Bottom of the lowest band, from local energies, in an orthorhombic lattice with space group Pmna

A particle in the infinite continuum has H = −∇² + V, where

V = 0.5 C₁ − 0.4 C₂ − 0.6 C₃
C₁ = cos x cos z
C₂ = cos y
C₃ = sin y sin z

The coordinates are the phases bᵢ·r of the cell's reciprocal basis, so ∇² = ∂x² + 1.5∂y² + 0.5∂z², with energies in units of ħ²b₁²/2m. Reciprocal vectors G = (h, j, l) have integer entries, and |G|² = h² + 1.5j² + 0.5l². Bound the least energy E₀, which is measured from V's mean.

Bounds are rounded outwards (lower ones down, upper ones up). Percentages come from the printed numbers.

Term by term V ≥ −(0.5×1 + 0.4×1 + 0.6×1) = −1.5, and subdividing the cell proves V ≥ v = −0.939. To improve on E₀ ≥ −0.939, write H = (∇ + ∇S)†·(∇ + ∇S) + ε, with S real and periodic. Here ε = V + ∇²S − |∇S|² is the local energy of exp(−S). The first term is nonnegative and annihilates exp(−S), so min ε ≤ E₀ ≤ max ε (Barta).

Build S from C₁, C₂ and C₃. Each symmetrized wave C below has −∇²C = tC, so its coefficient in ∇Cᵢ·∇Cⱼ is that in CᵢCⱼ times (tᵢ + tⱼ − t)/2.

wave | t | size at most
C₁ | 1.5 | 1
C₂ | 1.5 | 1
C₃ | 2 | 1
C₄ = cos 2z | 2 | 1
C₅ = cos x cos y cos z | 3 | 1
C₆ = cos 2x | 4 | 1
C₇ = cos x sin y sin 2z | 4.5 | 1
C₈ = cos 2x cos 2z | 6 | 1
C₉ = cos 2y | 6 | 1
C₁₀ = sin 2y sin z | 6.5 | 1
C₁₁ = cos 2y cos 2z | 8 | 1

C₁² = 1/4 + (1/4) C₄ + (1/4) C₆ + (1/4) C₈, so |∇C₁|² = 3/8 + (1/8) C₄ − (1/8) C₆ − (3/8) C₈
C₁C₂ = C₅, so ∇C₁·∇C₂ = 0
C₁C₃ = (1/2) C₇, so ∇C₁·∇C₃ = −(1/4) C₇
C₂² = 1/2 + (1/2) C₉, so |∇C₂|² = 3/4 − (3/4) C₉
C₂C₃ = (1/2) C₁₀, so ∇C₂·∇C₃ = −(3/4) C₁₀
C₃² = 1/4 − (1/4) C₄ − (1/4) C₉ + (1/4) C₁₁, so |∇C₃|² = 1/2 − (1/4) C₄ + (1/4) C₉ − (1/2) C₁₁

For S = s₁C₁ + s₂C₂ + s₃C₃, ε has mean −0.375 s₁² − 0.75 s₂² − 0.5 s₃², and its terms include C₁ times 0.5 − 1.5 s₁, C₂ times −0.4 − 1.5 s₂ and C₃ times −0.6 − 2 s₃.

The coefficients 1/3, −4/15 and −0.3 would make ∇²S cancel V. Tuned for a term-by-term estimate, S = 0.33 C₁ − 0.26 C₂ − 0.3 C₃ gives
ε = −0.1365375 + 0.005 C₁ − 0.01 C₂ + 0.0088875 C₄ + 0.0136125 C₆ − 0.0495 C₇ + 0.0408375 C₈ + 0.0282 C₉ + 0.117 C₁₀ + 0.045 C₁₁.
The waves add up to at most 0.3181 in size, so E₀ ≥ −0.455.

Tuned for the true minimum, S = 0.28 C₁ − 0.21 C₂ − 0.24 C₃ gives
ε = −0.091275 + 0.08 C₁ − 0.085 C₂ − 0.12 C₃ + 0.0046 C₄ + 0.0098 C₆ − 0.0336 C₇ + 0.0294 C₈ + 0.018675 C₉ + 0.0756 C₁₀ + 0.0288 C₁₁.
At (0, π/2, π/2), ε ≈ −0.225, and subdivision proves −0.241 ≤ ε ≤ 0.18 everywhere.

Since min ε is concave in S, it can be maximized numerically, and then proved by subdivision. The listed waves join S in order of their terms' sizes in the last ε above. The shortfall is measured from the upper end of −0.133628 ≤ E₀ ≤ −0.133627, which Ritz's method and a Schur complement give in 663 fully symmetric functions (the ground state is positive, so it has that symmetry).

waves in S | rounded coefficients of C₁, C₂, C₃ | E₀ ≥ | relative shortfall | time
C₁, C₂ and C₃ | 0.29, −0.21, −0.24 | −0.237 | 77% | 67 ms
+ C₇, C₁₀ | 0.29, −0.22, −0.25 | −0.215 | 61% | 0.3 s
+ C₈, C₉, C₁₁ | 0.32, −0.25, −0.28 | −0.157 | 17% | 0.8 s
+ C₄, C₅, C₆ | 0.32, −0.25, −0.28 | −0.149 | 12% | 0.7 s
+ 11 more from the previous row's ε | 0.33, −0.26, −0.29 | −0.1369 | 2.4% | 0.8 s
+ 22 more from the previous row's ε | 0.33, −0.26, −0.29 | −0.13418 | 0.41% | 1.8 s

The dual of the first row minimizes the energy over densities subject only to the uncertainty relation ⟨−∇²⟩ ≥ (9/16) ⟨C₁⟩²/⟨3/8 + (1/8) C₄ − (1/8) C₆ − (3/8) C₈⟩ and those for other mixtures of C₁, C₂ and C₃. These means are uncertified:

mean of | relaxed density | ground state
C₁ | −0.19 | −0.16
C₂ | 0.34 | 0.24
C₃ | 0.28 | 0.13
−∇² | 0.16 | 0.12

Second-order perturbation theory gives −0.5²×(1/4)/1.5 − 0.4²×(1/2)/1.5 − 0.6²×(1/4)/2 ≈ −0.1400, which is provably too low, by about 4.8% of |E₀|.